When do the charges 1 and −3 bind the state (0,1,0)?

An electron in ℝ³ has H = −½Δ − 1/r_A + 3/r_B in atomic units, with A and B fixed R apart. In ξ = (r_A+r_B)/R and η = (r_B−r_A)/R, that state has axial angular momentum m = 0, no node in ξ and one node in η. We enclose the critical distance R* beyond which its energy E is negative.

Bounds are rounded outwards (lower ones down, upper ones up). Gaps and percentages come from the printed bounds, and the last table's shares are rounded down.

Far apart it is A's n = 2 parabolic state with n₁ = 0 and n₂ = 1, and E ≈ −1/8 + 3/R + 9/R², whose first two terms cancel at R = 24. By scaling, a level once bound stays so as R grows. At zero energy, 2r_Ar_B·H splits into X = −∂(ξ²−1)∂ + 2Rξ and Y = −∂(1−η²)∂ − 4Rη. The state is bound exactly when X's lowest eigenvalue α and Y's second β have α + β < 0.
Put κ² = 4R and x = κ(ξ−1). Expand in Laguerre functions, f = e^(−x/2) Σ cₖLₖ(x). X is the diagonal κ(2k+1) + κ²/2 + ¼, plus D†D with D = x d/dx + ½. D†D is a sum of squares, Σ ¼[k·cₖ₋₁ − (k+1)cₖ₊₁]². On series Σ (2l+1)uₗPₗ(η) of Legendre polynomials, Y has the form Σ [(2l+1)(l²+l−4R)uₗ² + 4R(l+1)(uₗ−uₗ₊₁)²]. Dropping squares lowers every eigenvalue, setting coefficients to zero raises it, and the negative pivots of Gaussian elimination count a form's negative eigenvalues. Forms are shown rounded, but their pivots come from the exact ones.

Take κ = 10, so R = 25, and drop the squares that reach k ≥ 3 or l ≥ 11. X − 60 leaves a tail ≥ 60.2 and
0.25c₀² + 20.25c₁² + 40.25c₂² + 0.25c₁² + 0.25(c₀ − 2c₂)²,
with the pivots 0.500 (c₀), 20.5 (c₁), 40.8 (c₂), so α ≥ 60. Y + 60 leaves a tail ≥ 92.0 and this matrix:
l | diagonal | to l+1 | pivot
0 | 60 | −100 | 60.0
1 | 186 | −200 | 19.3
2 | 330 | −300 | −1739
3 | 504 | −400 | 556
4 | 720 | −500 | 432
5 | 990 | −600 | 411
6 | 1326 | −700 | 451
7 | 1740 | −800 | 654
8 | 2244 | −900 | 1265
9 | 2850 | −1000 | 2210
10 | 2470 | – | 2017
With one negative pivot, β ≥ −60, so R* ≥ 25.

Take κ = 10.5, so R = 27.5625, and zero the coefficients with k ≥ 3 or l ≥ 11. X − 67 leaves the form
−1.125c₀² + 19.88c₁² + 40.88c₂² + 0.25c₁² + 0.25(c₀ − 2c₂)² + 0.25(2c₁)² + 0.25(3c₂)²,
with the pivots −0.875 (c₀), 21.1 (c₁), 44.4 (c₂), so α < 67. Y + 67 leaves this matrix:
l | diagonal | to l+1 | pivot
0 | 67 | −110.3 | 67.0
1 | 207 | −220.5 | 25.6
2 | 365 | −330.8 | −1536
3 | 553 | −441 | 624
4 | 783 | −551.3 | 471
5 | 1067 | −661.5 | 422
6 | 1417 | −771.8 | 381
7 | 1845 | −882 | 282
8 | 2363 | −992.3 | −391
9 | 2983 | −1103 | 5498
10 | 3717 | – | 3496
With 2 negative pivots, β < −67, so R* < 27.5625.

With R tuned, longer cuts close in on R*:
Laguerre terms | Legendre terms | R* ≥ | R* < | gap/R* | time
2 | 3 | 9.14 | none | – | 6 ms
2 | 5 | 19 | 280 | 988% | 8 ms
2 | 7 | 22.4 | 29.6 | 27% | 8 ms
2 | 9 | 25.78 | 26.56 | 3.0% | 8 ms
3 | 11 | 26.4195 | 26.4285 | 0.034% | 10 ms
3 | 13 | 26.42638 | 26.42675 | 0.0014% | 10 ms
4 | 13 | 26.42638 | 26.42675 | 0.0014% | 10 ms
6 | 13 | 26.426684 | 26.426731 | 0.00018% | 20 ms
6 | 15 | 26.4267220 | 26.4267231 | 4.2×10⁻⁶% | 20 ms
The estimate 24 was 9.2% too small.

Past 26.4, separation at E < 0 encloses the energy:
R | E | share of −1/8, at least | large-R series
29 | [−0.0118, −0.0117] | 9.3% | −0.0109
34 | [−0.0294, −0.0293] | 23% | −0.0290
42 | [−0.0486, −0.0485] | 38% | −0.0485
53 | [−0.0652, −0.0651] | 52% | −0.0652
79 | [−0.0856, −0.0855] | 68% | −0.0856
130 | [−0.102, −0.101] | 80% | −0.101